The best order of 5 unequal ions in a linear harmonic trap

5 classical particles move on the x axis: 3 of kind A (charge q = 1, trap energy 0.5x²) and 2 of kind B (charge q = 4, trap energy 2x²). A pair at distance r adds qq′/r. Find the order in the ground state, and enclose its energy E₀.

Bounds, including the cost of other orders, are rounded outwards (lower ones down, upper ones up), and the closest rival's energy down and its slack up. Percentages come from the printed bounds.

Clusters first. Write each trap energy as kx²/2. The k total 11, so Lagrange's identity bounds the trap energy below by Σ_pairs kk′r²/22, and each pair can be minimized alone.
pair | number | energy | best r | minimum
AA | 3 | (1/22)r² + 1/r | 2.224 | 0.6745
AB | 6 | (2/11)r² + 4/r | 2.224 | 2.6979
BB | 1 | (8/11)r² + 16/r | 2.224 | 10.7915
So E₀ ≥ 29.00. The sum of a triple's three such pair energies has the minimum (certified as below) AAA 2.258 (×1), ABA 6.431 (×6), ABB 17.341 (×3). Each pair lies in 3 triples, and dividing the total by 3 gives E₀ ≥ 30.95. The 5 clusters of 4, divided by 3, give 32.70.

In a fixed order each pair energy is convex in x′ − x, so it lies above its tangent at trial positions, a constant force qq′/r². The particles then decouple. With G the net force on one from the others, minimizing kx²/2 − Gx gives E ≥ E_trial − Σ (kx − G)²/(2k) for that whole order. Take AABBA at −2.7, −1.8, −0.6, 1.1, 2.5. For each later particle, a row gives the distance, the pair energy and the force on that particle.
A₁ | 0.9, 1.111, 1.235 | 2.1, 1.905, 0.907 | 3.8, 1.053, 0.277 | 5.2, 0.192, 0.037
A₂ | 1.2, 3.333, 2.778 | 2.9, 1.379, 0.476 | 4.3, 0.233, 0.054
B₃ | 1.7, 9.412, 5.536 | 3.1, 1.29, 0.416
B₄ | 1.4, 2.857, 2.041
particle | G | kx | slack
A₁ | −2.456 | −2.7 | 0.030
A₂ | −2.073 | −1.8 | 0.037
B₃ | −2.267 | −2.4 | 0.0022
B₄ | 4.248 | 4.4 | 0.0029
A₅ | 2.548 | 2.5 | 0.0012
The rows' pair energies sum to 4.261 + 4.945 + 10.702 + 2.857, and the trap adds 11.530. The minimum for AABBA is therefore in [34.221, 34.296].

trial for AABBA | lower | upper | gap/E₀
equal spacing 1.3 from −2.9, matched to the equilibrium | 27.6 | 35.7 | 24%
equilibrium rounded to 0.1 | 34.221 | 34.296 | 0.22%
equilibrium rounded to 0.01 | 34.28647 | 34.28731 | 0.0024%
equilibrium rounded to 0.001 | 34.2871688 | 34.2871742 | 1.6×10⁻⁵%
Measured from the final upper bound, the cluster bounds leave 15%, 9.7% and 4.6%.

The closest rival, ABABA, taken at −2.5, −1.1, 0, 1.1, 2.5, has the unbalanced forces −0.049, −0.479, 0, 0.479, 0.049, so it can't go below its energy less its slack, 34.571 − 0.060 = 34.511. Certifying all 6 orders (up to reflection) at their equilibria, in interval arithmetic, took under 0.01 s.
rank | order | spacings | E, at least
1 | AABBA | 0.84, 1.22, 1.69, 1.41 | 34.2871732
2 | ABABA | 1.40, 1.13, 1.13, 1.40 | 34.556
3 | AABAB | 0.84, 1.21, 1.12, 1.16 | 34.941
4 | AAABB | 0.81, 0.71, 1.12, 1.72 | 34.955
5 | ABAAB | 1.39, 1.08, 0.65, 1.11 | 35.36
6 | BAAAB | 1.09, 0.62, 0.62, 1.09 | 36.24
The first equilibrium's energy is at most 34.2871733. So 34.2871732 ≤ E₀ ≤ 34.2871733, and the ground state is AABBA. Any inequivalent order costs at least 0.26 more, about 0.76% of E₀.